CH₃ torsion in 2-chloro-5-methylthiophene: the A–E splitting

The CH₃ group of 2-chloro-5-methylthiophene (SMILES Cc1ccc(Cl)s1) turns about its C–C bond. In cm⁻¹, on 2π-periodic functions,

H = −5.45 d²/dφ² + V, V = 194(1 − cos 3φ)/2 − 13(1 − cos 6φ)/2.

V was fitted to MP2/def2-TZVP energies along a relaxed scan, and F = 5.45 comes from the reduced moment of inertia; the rounded numbers define H.

H mixes the waves exp(imφ) only within a class of m modulo 3. Let E_A and E_E be the lowest levels for m ≡ 0 and m ≡ 1, and bound δ = E_E − E_A. All claims are about this model, not about experiment.

Bounds, including derived ones, are rounded outwards (lower ones down, upper ones up). Widths, ratios and the difference of two Ritz values come from the printed numbers.

With c = cos 3φ, V = 84 − 97c + 13c² ≥ 0. The positive function exp(bc) has local energy Hψ/ψ = V + 49.05(bc − b²(1 − c²)). At b = 0.76 that is 55.66872 − 59.722c + 41.33128c², least at c = 0.722, so by Barta's inequality both levels are at least 34.09.

In plane waves the diagonal is 5.45m² + 90.5, and m is coupled to m ± 3 by −48.5 and to m ± 6 by 3.25. For E_E keep the 3 waves m = −2, 1, 4, whose diagonal entries are 112.3, 95.95, 177.7. The lowest eigenvector of this block is about (0.553, 0.787, 0.274), and gives E_E ≤ 44.96.

Since V ≥ 0 and E_E ≤ 45, on the omitted waves H − E_E is at least the diagonal matrix 5.45m² − 45, which is 91.25 at m = −5, 222.05 at m = 7, 303.8 at m = −8 and 500 at m = 10, and larger beyond. Eliminating them (a Schur complement) therefore takes at most Σₘ H_am H_mb/(5.45m² − 45) from the block, as a matrix in a and b. The corners lose 48.5²/91.25 + 3.25²/303.8 = 25.813 at m = −2 and 48.5²/222.05 + 3.25²/500 = 10.614 at m = 4; the off-diagonal entries beside them lose −1.73 and −0.710, and the diagonal loses 0.163 at m = 1. With 36.58 subtracted from its diagonal, the lowered block has the positive pivots 49.91, 15.37, 0.052. So E_E ≥ 36.58.

Keeping more waves of least |m| in each class gives:

waves | E_A | E_E | δ | width/final δ | time
1 | ≤ 90.5 | ≤ 96.0 | no bound | – | 2 ms
3 | [39.23, 43.25] | [36.58, 44.96] | [−7, 6] | 57 | 6 ms
5 | [40.812, 40.836] | [41.024, 41.110] | [0.18, 0.30] | 0.53 | 20 ms
7 | [40.8168089, 40.8168106] | [41.044644, 41.044686] | [0.227833, 0.227878] | 0.00020 | 30 ms
9 | [40.8168089, 40.8168094] | [41.0446502, 41.0446513] | [0.2278408, 0.2278424] | 7.0×10⁻⁶ | 50 ms

With 1 wave the omitted floor, 49.05 at |m| = 3, is not above the rounded upper bound 90.5, so E_A has no Schur bound. Barta's bound misses E_A by 6.7, or 29 times δ, and the Schur bound overtakes it with 3 waves. The two levels' brackets separate with 5 waves. The difference of two Ritz values is no bound: with 3 waves it is 1.7. For 2-chloro-5-methylthiophene the splitting is 6.8304 to 6.8306 GHz, 0.0418 of the free rotor's value 5.45 cm⁻¹.

Changing one thing at a time:

change | waves | E_A | δ | lower end/0.2278408
CD₃ (F = 2.8) | 11 | [29.650, 29.651] | [0.009754, 0.009755] | 0.0428
CT₃ (F = 1.92) | 13 | [24.636, 24.637] | [0.0009882, 0.0009883] | 0.00434
cos 6φ term dropped | 9 | [45.327, 45.328] | [0.202759, 0.202765] | 0.890
coefficient 194 lowered to 160 | 9 | [35.927, 35.928] | [0.4000, 0.4001] | 1.76
coefficient 194 raised to 220 | 9 | [44.224, 44.225] | [0.1512, 0.1513] | 0.664

Without the term in cos 6φ H is Mathieu's operator with q = 194/49.05 ≈ 3.95515. The deep-well formula 294.3·√(2/π)·q^(3/4)·exp(−4√q) gives 0.2311, which is 1.14 times the certified 0.202759.

Gaps and ratios use the printed bounds unless stated. Intermediate decimals and uncertified values are each rounded from full precision. The final splitting is the row with 9 waves.